Ising chain of six spins with a uniform cavity mode

With Pauli matrices X, Y, Z, and no cut-off on the quanta, whose energy is the unit,
H = h + a†a + gV(a + a†), g = 0.4,
h = Z₁ + Z₂ + Z₃ + Z₄ + Z₅ + Z₆ − 0.5(Z₁Z₂ + Z₂Z₃ + Z₃Z₄ + Z₄Z₅ + Z₅Z₆),
V = X₁ + X₂ + X₃ + X₄ + X₅ + X₆.
Enclose the lowest energy E.

Bounds, which may include a small safety margin, are rounded outwards (lower ones down, upper ones up). Gaps come from the printed numbers.

h has the lowest level −8.500. With |A|² = A†A, dropping |a + gV|² leaves h − 0.16V² ≥ −9.851, where
V² = 6 + 2(X₁X₂ + X₁X₃ + X₁X₄ + X₁X₅ + X₁X₆ + X₂X₃ + X₂X₄ + X₂X₅ + X₂X₆ + X₃X₄ + X₃X₅ + X₃X₆ + X₄X₅ + X₄X₆ + X₅X₆).
The bound ignores the commutators
C = [h, V] = 2i(Y₁ + Y₂ + Y₃ + Y₄ + Y₅ + Y₆) − i(Y₁Z₂ + Z₁Y₂ + Y₂Z₃ + Z₂Y₃ + Y₃Z₄ + Z₃Y₄ + Y₄Z₅ + Z₄Y₅ + Y₅Z₆ + Z₅Y₆),
D = [V, C] = −4(Z₁ + Z₂ + Z₃ + Z₄ + Z₅ + Z₆) − 4(Y₁Y₂ − Z₁Z₂ + Y₂Y₃ − Z₂Z₃ + Y₃Y₄ − Z₃Z₄ + Y₄Y₅ − Z₄Z₅ + Y₅Y₆ − Z₅Z₆),
C†C = 34 − 4(Z₁ + Z₆) − 8(Z₂ + Z₃ + Z₄ + Z₅) + 2(X₁X₂ + Z₁Z₃ + X₂X₃ + Z₂Z₄ + X₃X₄ + Z₃Z₅ + X₄X₅ + Z₄Z₆ + X₅X₆) + 8(Y₁Y₂ + Y₁Y₄ + Y₁Y₅ + Y₁Y₆ + Y₂Y₃ + Y₂Y₅ + Y₂Y₆ + Y₃Y₄ + Y₃Y₆ + Y₄Y₅ + Y₅Y₆) + 10(Y₁Y₃ + Y₂Y₄ + Y₃Y₅ + Y₄Y₆) − 4(Y₁Y₂Z₃ + Z₁Y₂Y₃ + Y₁Z₂Y₄ + Z₁Y₂Y₄ + Y₁Z₂Y₅ + Z₁Y₂Y₅ + Y₁Z₂Y₆ + Z₁Y₂Y₆ + Y₁Y₃Z₄ + Y₁Z₃Y₄ + Y₁Y₄Z₅ + Y₁Z₄Y₅ + Y₁Y₅Z₆ + Y₁Z₅Y₆ + Y₂Y₃Z₄ + Z₂Y₃Y₄ + Y₂Z₃Y₅ + Z₂Y₃Y₅ + Y₂Z₃Y₆ + Z₂Y₃Y₆ + Y₂Y₄Z₅ + Y₂Z₄Y₅ + Y₂Y₅Z₆ + Y₂Z₅Y₆ + Y₃Y₄Z₅ + Z₃Y₄Y₅ + Y₃Z₄Y₆ + Z₃Y₄Y₆ + Y₃Y₅Z₆ + Y₃Z₅Y₆ + Y₄Y₅Z₆ + Z₄Y₅Y₆) − 8(Y₁Z₂Y₃ + Y₂Z₃Y₄ + Y₃Z₄Y₅ + Y₄Z₅Y₆) + 2(Y₁Z₂Y₃Z₄ + Y₁Z₂Z₃Y₄ + Z₁Y₂Y₃Z₄ + Z₁Y₂Z₃Y₄ + Y₁Z₂Y₄Z₅ + Y₁Z₂Z₄Y₅ + Z₁Y₂Y₄Z₅ + Z₁Y₂Z₄Y₅ + Y₁Z₂Y₅Z₆ + Y₁Z₂Z₅Y₆ + Z₁Y₂Y₅Z₆ + Z₁Y₂Z₅Y₆ + Y₂Z₃Y₄Z₅ + Y₂Z₃Z₄Y₅ + Z₂Y₃Y₄Z₅ + Z₂Y₃Z₄Y₅ + Y₂Z₃Y₅Z₆ + Y₂Z₃Z₅Y₆ + Z₂Y₃Y₅Z₆ + Z₂Y₃Z₅Y₆ + Y₃Z₄Y₅Z₆ + Y₃Z₄Z₅Y₆ + Z₃Y₄Y₅Z₆ + Z₃Y₄Z₅Y₆).

Eigenstates have ⟨[H, Va]⟩ = ⟨(C − V)a − gV²⟩ = 0. Adding cg times this and its adjoint turns the square into |a + g(1 − c)V − gcC|², and leaves h − g²[(1 + c²)V² − c(1 − c)D + c²C†C]. Its lowest level, a lower bound on E for any c, is at least −9.316 at c = 0.1, −9.164 at 0.15, −9.090 at 0.2, −9.120 at 0.25 and −9.796 at 0.3 (near the best of eleven values tried, 30 ms in all). For c = 0.2 the operator is
h − 0.1664V² + 0.0256D − 0.0064C†C.

The adiabatic bound works with the coordinate q = (a + a†)/2 instead. The zero-point energy of an oscillator of frequency κ gives a†a ≥ (1 − κ²)q² − (1 − κ)/2, and what is left can be minimized at each q. The lowest level of h + 0.8qV is concave in q, so it lies above its chords, and its slope is at most 4.8 in size. At q = 0, ±0.4, …, ±2.8 it is at least −8.501, −8.67, −9.172, −9.979, −11.052, −12.339, −13.788, −15.355. With κ = 0.15 the worst piece is −6.76 − 2.6825q + 0.9775q² − 0.425, at q ≈ 1.372, so E ≥ −9.026. A finer and wider grid gives −9.000 at κ = 0.15, and a coherent state at q = 1.1 gives E ≤ −8.540.

Ritz gives −8.709 with 1 quantum, −8.781 with 2, −8.844 with 4, −8.8718 with 8 and −8.8733471 with 16. From below, E ≥ x if every 64×64 pivot Fₙ = h + n − x − (n + 1)g²VFₙ₊₁⁻¹V is positive, where a completed square shows Fₙ ≥ n/2 for large n. With that and Ritz at 34 quanta, E is in [−8.8733474, −8.8733473] (0.3 s). Relative to the shift from h's level (≈ 0.373) the gaps are 262% (square), 58% (commutator) and 34% (adiabatic).

uncertified means | h | V² | D | C†C
lowest level at c = 0 | −7.86 | 12.44 | 43.33 | 40.95
at c = 0.2 | −7.89 | 12.19 | 43.03 | 41.99
Ritz state, with ⟨a†a⟩ ≈ 0.66 | −7.69 | 10.58 | 39.95 | 76.43

As g varies, with the lower bounds on the left:
g | square | commutator (c) | adiabatic (κ) | E | coherent state
0.1 | −8.561 | −8.525 (0.15) | −8.521 (0.96) | [−8.514, −8.513] | −8.499
0.2 | −8.757 | −8.604 (0.15) | −8.576 (0.85) | [−8.557, −8.556] | −8.499
0.3 | −9.137 | −8.755 (0.2) | −8.691 (0.65) | [−8.646, −8.645] | −8.499
0.4 | −9.851 | −9.090 (0.2) | −9.000 (0.15) | [−8.874, −8.873] | −8.540
0.6 | −14.305 | −14.065 (0.05) | −14.385 (0) | [−13.910, −13.909] | −13.881
0.8 | −23.665 | −23.580 (0.03) | −24.018 (0) | [−23.524, −23.523] | −23.517